Exact dimer ground states of a spin-(1, 1, ½) chain with one dimer and a lone spin per cell

Each cell n ∈ ℤ has spins aₙ, bₙ and cₙ of lengths 1, 1 and ½ (ħ = 1), in that order. With Tₙ = aₙ + bₙ,

H = D + λV, D = Σₙ 0.5 Tₙ², V = Σₙ [cₙ·Tₙ₊₁ + cₙ·Tₙ + 2 aₙ₊₁·Tₙ].

Singlets on these dimers have energy 0. Bracket the range −λ₋ ≤ λ ≤ λ₊ in which no state is lower.

Bounds are rounded outwards (lower ones down, upper ones up), but values after ≈ are rounded to the nearest. Percentages come from the printed bounds.

If C is a spin, or a sum of spins, outside a dimer of total spin T, and has length at most ℓ, then −r T²/2 ≤ C·T ≤ ℓ T²/2, with r = 1 for ℓ = ½ and ℓ + 1 otherwise, the triplet being the worst case. H ≥ 0 as long as each dimer's term in D pays for its terms in λV.

For λ > 0, the terms of V, grouped by dimer, obey (cₙ₋₁ + cₙ + aₙ₊₁)·Tₙ + aₙ₊₁·Tₙ ≥ −(3 + 2) Tₙ²/2, so λ₊ ≥ 1/5. H is also the sum of the translates of

0.5 T₂² + λ[c₁·T₂ + c₂·T₂ + 2 a₃·T₂],

which on c₁…a₃ first turns negative at |λ| = 0.2500 for total spin 0, 0.2152 for 1, 0.5774 for 2 and 5.3423 for 3 (and no sooner for any other), so λ₊ ≥ 0.215.

Any state with ⟨λV⟩ < 0 wins once |λ| > ⟨D⟩/|⟨V⟩|. Trial states that gained little or nothing are left out. As a product state that repeats every two cells, couple c₁ + a₃ (spin 3/2) with b₂ to total spin ½, pointing up, so that ⟨c₁·b₂⟩ = −5/6, ⟨b₂·a₃⟩ = −5/3, ⟨cᶻ₁⟩ = 5/18, ⟨aᶻ₃⟩ = 5/9 and ⟨bᶻ₂⟩ = −1/3; likewise c₂ + a₄ with b₃, pointing down. Per cell this has ⟨D⟩ = 59/27 and ⟨V⟩ = −380/81, so λ₊ ≤ 177/380 ≈ 0.4658. The best state of a finite run, with singlets and unpolarized lone spins elsewhere, gives λ₊ ≤ 0.3710 on a₁…b₂ (total spin ½), 0.2981 on c₁…b₃ (0), 0.2951 on c₁…c₃ (½) and 0.2789 on c₁…b₄ (½). Matrix-product states of bond dimension χ give λ₊ ≤ 0.4902/1.7853 ≤ 0.2746 (χ = 16) and 0.4885/1.7858 ≤ 0.2736 (χ = 32). Sharing each term among its copies in a cluster, equally or optimally, gives these lower bounds on λ₊:

best cluster tried of each length | equal shares | optimized | short of 0.2736 by | time
c₁…a₃ | 0.215 | 0.215 | 21% | 0.02 s
b₁…a₃ | 0.215 | 0.215 | 21% | 0.02 s
a₁…a₃ | 0.186 | 0.252 | 7.9% | 0.08 s
c₁…a₄ | 0.215 | 0.252 | 7.9% | 0.3 s
a₁…c₃ | 0.210 | 0.252 | 7.9% | 3 s

So 0.252 ≤ λ₊ ≤ 0.2736. The lower bound comes from the row a₁…a₃, and the upper from the state with χ = 32, by separate certificates that are not printed.

For λ < 0, the terms of −V, grouped by dimer, obey −(cₙ₋₁ + cₙ + aₙ₊₁)·Tₙ − aₙ₊₁·Tₙ ≥ −(2 + 1) Tₙ²/2, so λ₋ ≥ 1/3. H is also the sum of the translates of

0.41 T₁² + 0.09 T₂² + λ[c₁·T₂ + c₁·T₁ + 2 a₂·T₁],

which on a₁…b₂ first turns negative at |λ| = 0.3600 for total spin 3/2, 0.3584 for 5/2, 0.3886 for 7/2 and 0.5000 for 9/2 (and no sooner for any other), so λ₋ ≥ 0.358.

As a product state that repeats every cell, point a₁, b₁, c₁ up. Per cell this has ⟨D⟩ = 3 and ⟨V⟩ = 6, so λ₋ ≤ 1/2. Finite runs give λ₋ ≤ 0.4526 on c₁…b₃ (total spin 2), 0.4387 on c₁…c₃ (5/2) and 0.4026 on c₁…b₄ (5/2). Matrix-product states give λ₋ ≤ 0.7381/1.9320 ≤ 0.3821 (χ = 8) and 0.6978/1.8356 ≤ 0.3802 (χ = 16). The shares printed above for a₁…b₂ are rounded, so its optimized bound below is higher. Clusters give these lower bounds on λ₋:

best cluster tried of each length | equal shares | optimized | short of 0.3802 by | time
a₁…b₂ | 0.272 | 0.359 | 5.6% | 0.03 s
a₁…c₂ | 0.292 | 0.359 | 5.6% | 0.04 s
a₁…a₃ | 0.285 | 0.361 | 5.0% | 0.09 s
a₁…b₃ | 0.301 | 0.366 | 3.7% | 0.6 s
c₁…b₄ | 0.284 | 0.366 | 3.7% | 3 s

So 0.366 ≤ λ₋ ≤ 0.3802. The lower bound comes from the row a₁…b₃, and the upper from the state with χ = 16, by separate certificates that are not printed.